Three strictly correlated electrons in a dot of 9 squares

In the continuous plane, the density ρ is constant on unit squares, listed with their lowest corners: A (2,0) 0.15, B (2,1) 0.2, C (0,2) 0.4, D (1,2) 0.55, E (2,2) 0.25, F (3,2) 0.45, G (0,3) 0.5, H (1,3) 0.15, J (2,3) 0.35. Pairs at distance d repel with w = 1/d. V is the least mean repulsion of any plan, a joint distribution of the 3 positions with density ρ.

Bounds on V are rounded outwards (lower ones down, upper ones up). Gaps come from the printed numbers.

With ∫rρ = (5.45, 8) and ∫r²ρ = 36.80, the mean d² of a pair is at most (36.80 − 93.7/3) ≈ 5.57, which would need a fixed centre of mass. As w is falling and convex in d², V ≥ 1.271.

A plan on cell centres becomes a continuous one, with the same distances, when all particles slide together across their cells. This one gives V ≤ 1.559:
probability | cells | d² | repulsion, rounded
0.1 | ADJ | 5, 9, 2 | 0.447 + 0.333 + 0.707 = 1.487
0.05 | AEG | 4, 13, 5 | 0.500 + 0.277 + 0.447 = 1.224
0.2 | BCJ | 5, 4, 5 | 0.447 + 0.500 + 0.447 = 1.394
0.15 | CEH | 4, 2, 2 | 0.500 + 0.707 + 0.707 = 1.914
0.05 | CEJ | 4, 5, 1 | 0.500 + 0.447 + 1.000 = 1.947
0.45 | DFG | 4, 2, 10 | 0.500 + 0.707 + 0.316 = 1.523

For a lower bound, take any plan and round each coordinate up or down at random, independently and without bias, to a mesh of spacing h. That adds a variance of h²/6 on average, so if w″ ≤ κ the repulsion rises by at most κh²/6 for each pair and axis, or κh² in all. Lowering 1/d to (3c² − d²)/(2c³) for d < c makes κ = 2/c³. Whatever the plan, each cell's weight goes equally to its corners, giving node occupations m. So for any potential u on the nodes, the rounded plan costs at least the mesh bound, Σmu + min(repulsion − Σu), minimized over all their configurations. For h = 1 and c = 2.3, with an optimal u rounded:
y = 0, x = 2, 3: m = 0.0375, 0.0375; u = 0.034, 0
y = 1, x = 2, 3: m = 0.0875, 0.0875; u = 0.31, 0.207
y = 2, x = 0, 1, 2, 3, 4: m = 0.1, 0.2375, 0.25, 0.225, 0.1125; u = 0.248, 0.481, 0.533, 0.393, 0.16
y = 3, x = 0, 1, 2, 3, 4: m = 0.225, 0.4, 0.325, 0.2625, 0.1125; u = 0.306, 0.529, 0.609, 0.445, 0.184
y = 4, x = 0, 1, 2, 3: m = 0.125, 0.1625, 0.125, 0.0875; u = 0.196, 0.389, 0.427, 0.305
Rounded down, Σmu is 1.2088 and the minimum is 0.0650, with particles at (2, 1), (0, 3) and (3, 4).

Finer meshes, with upper bounds from sliding plans across cells of side h (the best of which stands for V in gap/V), give
h | nodes | c | mesh bound | κh², rounded up | V ≥ | V ≤ | gap/V | time
1 | 18 | 2.3 | 1.273 | 0.165 | 1.108 | 1.559 | 31% | 0.02 s
1/2 | 53 | 1.9 | 1.379 | 0.073 | 1.306 | 1.468 | 11% | 0.06 s
1/3 | 106 | 1.8 | 1.402 | 0.039 | 1.363 | 1.450 | 6.0% | 0.2 s
1/4 | 177 | 1.8 | 1.406 | 0.022 | 1.384 | 1.444 | 4.2% | 0.8 s
1/6 | 373 | 1.7 | 1.420 | 0.012 | 1.408 | 1.440 | 2.2% | 5 s

Averages over the finest plan (uncertified):
one electron in | the others' centre | nearest neighbour
A, around (2.5, 0.5) | (1.7, 3.0) | 2.5
B, around (2.5, 1.5) | (1.6, 3.1) | 2.0
C, around (0.5, 2.5) | (2.4, 2.6) | 1.8
D, around (1.5, 2.5) | (2.0, 2.9) | 1.7
E, around (2.5, 2.5) | (1.3, 2.7) | 1.8
F, around (3.5, 2.5) | (1.0, 2.9) | 2.0
G, around (0.5, 3.5) | (2.4, 2.4) | 1.7
H, around (1.5, 3.5) | (1.8, 2.2) | 1.7
J, around (2.5, 3.5) | (1.6, 2.1) | 1.8